A wire network of eight cells at flux 1/6 per square

· 1 · · ·
· 2 3 4 5
· 6 · · ·
7 8 · · ·

Equal digits mark the unit squares of one cell, and thin wires follow the cells' outlines. With f = 1/6 flux quanta per square, bound the lowest eigenvalue λ of (−i d/ds − a)², where a is the vector potential along a wire and junctions are Kirchhoff. In a superconductor, λ sets the Little–Parks shift of Tc.

Bounds are rounded outwards (lower ones down, upper ones up). Percentages come from the printed bounds.

From the picture's lower left corner, the junctions are at A(1, 3), B(2, 3), C(3, 3), D(4, 3), E(1, 2), F(2, 2), G(3, 2), H(4, 2), I(1, 1), J(2, 1), K(1, 0). A ring of length P whose flux is δ from an integer costs at least (2πδ/P)². Share out each wire's kinetic energy among rings:

cells enclosed | wires | P | flux | level | share | share×level ≥
1 | AB AB′ | 4 | 1/6 | π²/144 | 1/2 | 0.0342
5 | DH DH′ | 4 | 1/6 | π²/144 | 1/2 | 0.0342
7 | IK IK′ | 4 | 1/6 | π²/144 | 1/2 | 0.0342
2, 3 | AB AE BC CG EF FG | 6 | 1/3 | π²/81 | 1/2 | 0.0609
3, 4 | BC BF CD DH FG GH | 6 | 1/3 | π²/81 | 1/2 | 0.0609
4, 5 | CD CG DH′ GH | 6 | 1/3 | π²/81 | 1/2 | 0.0609
6, 8 | EF EI FJ IK JK | 6 | 1/3 | π²/81 | 1/2 | 0.0609
7, 8 | IJ IK′ JK | 6 | 1/3 | π²/81 | 1/2 | 0.0609
1, 2, 6 | AB′ AE BF EI FJ IJ | 8 | 1/2 | π²/64 | 1/2 | 0.0771

No wire's shares may exceed 1 in all, and each wire collects share×level from every ring through it. The phase θ is for later.

wire | cells beside it | ℓ | θ = 2πf∫x dy | share used | cost per probability
AB | 1, 2 | 1 | 0 | 1 | 0.0342 + 0.0609 = 0.0951
AB′ | 1 | 3 | −π/3 | 1 | 0.0342 + 0.0771 = 0.1113
AE | 2 | 1 | −π/3 | 1 | 0.0609 + 0.0771 = 0.1380
BC | 3 | 1 | 0 | 1 | 0.0609 + 0.0609 = 0.1218
BF | 2, 3 | 1 | −2π/3 | 1 | 0.0609 + 0.0771 = 0.1380
CD | 4 | 1 | 0 | 1 | 0.0609 + 0.0609 = 0.1218
CG | 3, 4 | 1 | −π | 1 | 0.0609 + 0.0609 = 0.1218
DH | 4, 5 | 1 | −4π/3 | 1 | 0.0342 + 0.0609 = 0.0951
DH′ | 5 | 3 | −5π/3 | 1 | 0.0342 + 0.0609 = 0.0951
EF | 2, 6 | 1 | 0 | 1 | 0.0609 + 0.0609 = 0.1218
EI | 6 | 1 | −π/3 | 1 | 0.0609 + 0.0771 = 0.1380
FG | 3 | 1 | 0 | 1 | 0.0609 + 0.0609 = 0.1218
FJ | 6 | 1 | −2π/3 | 1 | 0.0609 + 0.0771 = 0.1380
GH | 4 | 1 | 0 | 1 | 0.0609 + 0.0609 = 0.1218
IJ | 6, 8 | 1 | 0 | 1 | 0.0609 + 0.0771 = 0.1380
IK | 7, 8 | 1 | −π/3 | 1 | 0.0342 + 0.0609 = 0.0951
IK′ | 7 | 3 | 0 | 1 | 0.0342 + 0.0609 = 0.0951
JK | 8 | 2 | −2π/3 | 1 | 0.0609 + 0.0609 = 0.1218

The cheapest wire bounds the whole, so λ ≥ 0.0951, set by AB, DH, DH′, IK and IK′. From above, London's trial state has constant modulus. If its phase winds (0, 0, 0, 0, 0, 0, 0, 0) times around the cells, its loop currents 2πj obey Kirchhoff's equations, with lengths as resistances and winding − flux as the source:

4j₁ − j₂ = −1/6
−j₁ + 4j₂ − j₃ − j₆ = −1/6
−j₂ + 4j₃ − j₄ = −1/6
−j₃ + 4j₄ − j₅ = −1/6
−j₄ + 4j₅ = −1/6
−j₂ + 4j₆ − j₈ = −1/6
4j₇ − j₈ = −1/6
−j₆ − j₇ + 4j₈ = −1/6

Thus j = (−58, −88, −75, −68, −53, −75, −53, −68)/864, and Σj×(right side) = 269/2592. Times 4π², over the total length 25, this gives λ ≤ 0.1639. The windings (0, 1, 0, 0, 0, 0, 0, 0) give the next-lowest value, 0.3335.

Solving on each wire gives an exact count. The levels below k² number Σ⌊kℓ/π⌋ plus the negative pivots of the Hermitian matrix with diagonal Σ cot kℓ and off-diagonals −Σexp(iθ)/sin kℓ.

Here every kℓ is below π, so only the pivots count.

k | pivots, A to K | count
0.4008 | 5.11, 5.42, 5.87, 3.99, 5.18, 6.23, 4.26, 0.555, 5.47, 1.95, 0.0014 | 0
0.4009 | 5.10, 5.41, 5.87, 3.98, 5.18, 6.23, 4.26, 0.554, 5.47, 1.94, −0.0039 | 1

The count gives 0.160640 ≤ λ ≤ 0.160721. The rings reach 59% of that upper bound, and London's exceeds it by 2.0%.

The three methods at this and other fields:

flux f | rings' bound, best shares | λ | London's bound | windings
1/12 | 0.0261 | 0.0408 to 0.0409 | 0.0410 | (0, 0, 0, 0, 0, 0, 0, 0)
1/6 | 0.100 | 0.160640 to 0.160721 | 0.164 | (0, 0, 0, 0, 0, 0, 0, 0)
1/4 | 0.187 | 0.297 to 0.298 | 0.369 | (0, 0, 0, 0, 0, 0, 0, 0)
1/3 | 0.143 | 0.416 to 0.417 | 0.504 | (0, 1, 0, 0, 0, 0, 0, 0)
5/12 | 0.220 | 0.452 to 0.453 | 0.522 | (0, 1, 0, 1, 0, 0, 0, 1)
1/2 | 0.308 | 0.484 to 0.485 | 0.563 | (0, 1, 0, 1, 0, 0, 0, 1)